Two qubits with antisymmetric exchange, and one mode with transverse coupling

With Pauli matrices X, Y, Z and an untruncated oscillator a, in units of a's quantum,
H = −0.25(X₁Z₂ − Z₁X₂) + a†a + 0.5X₂(a + a†).
Bound the ground energy E from below, by sums of squares and by constraints on the ground state's moments.

Bounds are rounded outwards (lower ones down, upper ones up). Gaps and percentages come from the printed numbers, unless stated otherwise.

H is real and commutes with Z₁X₂ and X₁Z₂(−1)^(a†a). A Ritz state with up to 8 quanta gives E ≤ −0.67599622, which is S ≈ 0.176 below the uncoupled level at −0.500. Dropping the square A†A with A = 0.5X₂ + a leaves −0.25 − 0.25(X₁Z₂ − Z₁X₂), so E ≥ −0.7500, a gap of 0.42 S.

Any other squares A†A may be dropped too, if what remains acts on the qubits alone. Letting A combine a, a† and qubit operators of the same symmetry gives −0.6867, closing 86% of that gap. Further terms in A, the best pair first, with the runners-up in brackets:
X₁Z₂a and X₁Z₂a†: −0.67686, 99% closed (in their place, the pair with Y₁Y₂a would reach about −0.67686 and that with Z₁X₂a −0.68669).

Pruned and rounded, such a certificate is H = R + Σ Qᵢⱼvᵢ†vⱼ, with Q positive semidefinite and given by its lower triangle:
v = (X₂, iX₁Y₂, a, a†, X₁Z₂a, X₁Z₂a†),
Q = [0.202; 0.137, 0.202; 0.214, 0.036, 0.487; 0.036, 0.036, 0, 0.013; 0.036, 0.214, −0.012, 0, 0.487; 0.036, 0.036, 0, 0.012, 0, 0.013].
Expanding reproduces H's terms with oscillators, here up to adjoints:
X₂a: 0.214 + 0.036 + 0.214 + 0.036 = 0.5
a†a: 0.487 + 0.013 + 0.487 + 0.013 = 1
iX₁Y₂a: −0.036 + 0.036 − 0.036 + 0.036 = 0
X₁Z₂a†a: −2·0.012 + 2·0.012 = 0
What remains is R = −0.43 + 0.25Z₁X₂, whose lowest eigenvalue gives E ≥ −0.68. This short version closes 95% of the first gap.

Allowing every A that is linear in the oscillator is the same as minimizing ⟨H⟩ over moments of degree 2 with all ⟨A†A⟩ ≥ 0, and gives −0.67686. An eigenstate also has ⟨[H, O]⟩ = 0, which that optimum violates. Of the most violated cases, these four gain most, with shares from unrounded bounds:
[H, X₂a] = −0.5 − X₂a − 0.5iX₁Y₂a has the mean 0.0057. Imposed alone, it closes 3.1% of what is left.
[H, Z₁a] = −0.5Z₁X₂ − Z₁a + 0.5iY₁Z₂a has the mean −0.0057. Imposed alone, it closes 3.1% of what is left.
[H, iX₁Y₂a] = −0.5X₁Z₂ − 0.5X₂a − iX₁Y₂a − X₁Z₂a² − X₁Z₂a†a has the mean −0.0057. Imposed alone, it closes under 1% of what is left.
[H, iY₁Z₂a] = 0.5Y₁Y₂ + 0.5Z₁a − iY₁Z₂a + Y₁Y₂a² + Y₁Y₂a†a has the mean −0.0057. Imposed alone, it closes under 1% of what is left.
A ground state has ⟨O†[H, O]⟩ ≥ 0 as well, since O cannot lower its energy. One case limits the fourth moment:
O = a²: ⟨X₂a†²a + 2a†²a²⟩ ≤ 0.

In the table O runs over the products whose commutator fits the degree, and ⟨Oᵢ†[H, Oⱼ]⟩ is a positive matrix.
constraints | moments | lower bound | gap/S | time
degree 2: squares | 15 | −0.67686 | 0.0049 | 10 ms
and [H, O] | 15 | −0.67670 | 0.0040 | 10 ms
and O†[H, O] | 15 | −0.67670 | 0.0040 | 30 ms
degree 4: squares alone | 35 | −0.67686 | 0.0049 | 40 ms
and O†[H, O] for O = a² | 35 | −0.6759997 | 2.0e-5 | 30 ms
and [H, O] | 35 | −0.6759992 | 1.7e-5 | 30 ms
and O†[H, O] | 35 | −0.67599624* | 1.1e-7 | 80 ms
*Proved, but the solver was too inaccurate to tell whether these constraints give more.
Squares of degree 4 alone gain nothing, as their quartic terms cannot cancel. The solver's residuals are bounded with the ground state's ‖aᵏψ‖ ≤ 0.5ᵏ, which follows from taking those powers for O. Maximizing ⟨H⟩ under the last row's constraints gives E ≤ −0.6759962 with no trial state.

With ⟨H⟩ held below the Ritz bound, the sixth row encloses these moments of the equal mixture of ground states:
moment | first row's optimum (uncertified) | proved
⟨X₁Z₂⟩ | 0.780 | [0.7810, 0.7811]
⟨Z₁X₂⟩ | −1.000 | [−1.0000, −0.9999]
⟨X₂a⟩ | −0.376 | [−0.3707, −0.3706]
⟨a²⟩ | 0.188 | [0.1853, 0.1854]
⟨a†a⟩ | 0.144 | [0.1398, 0.1399]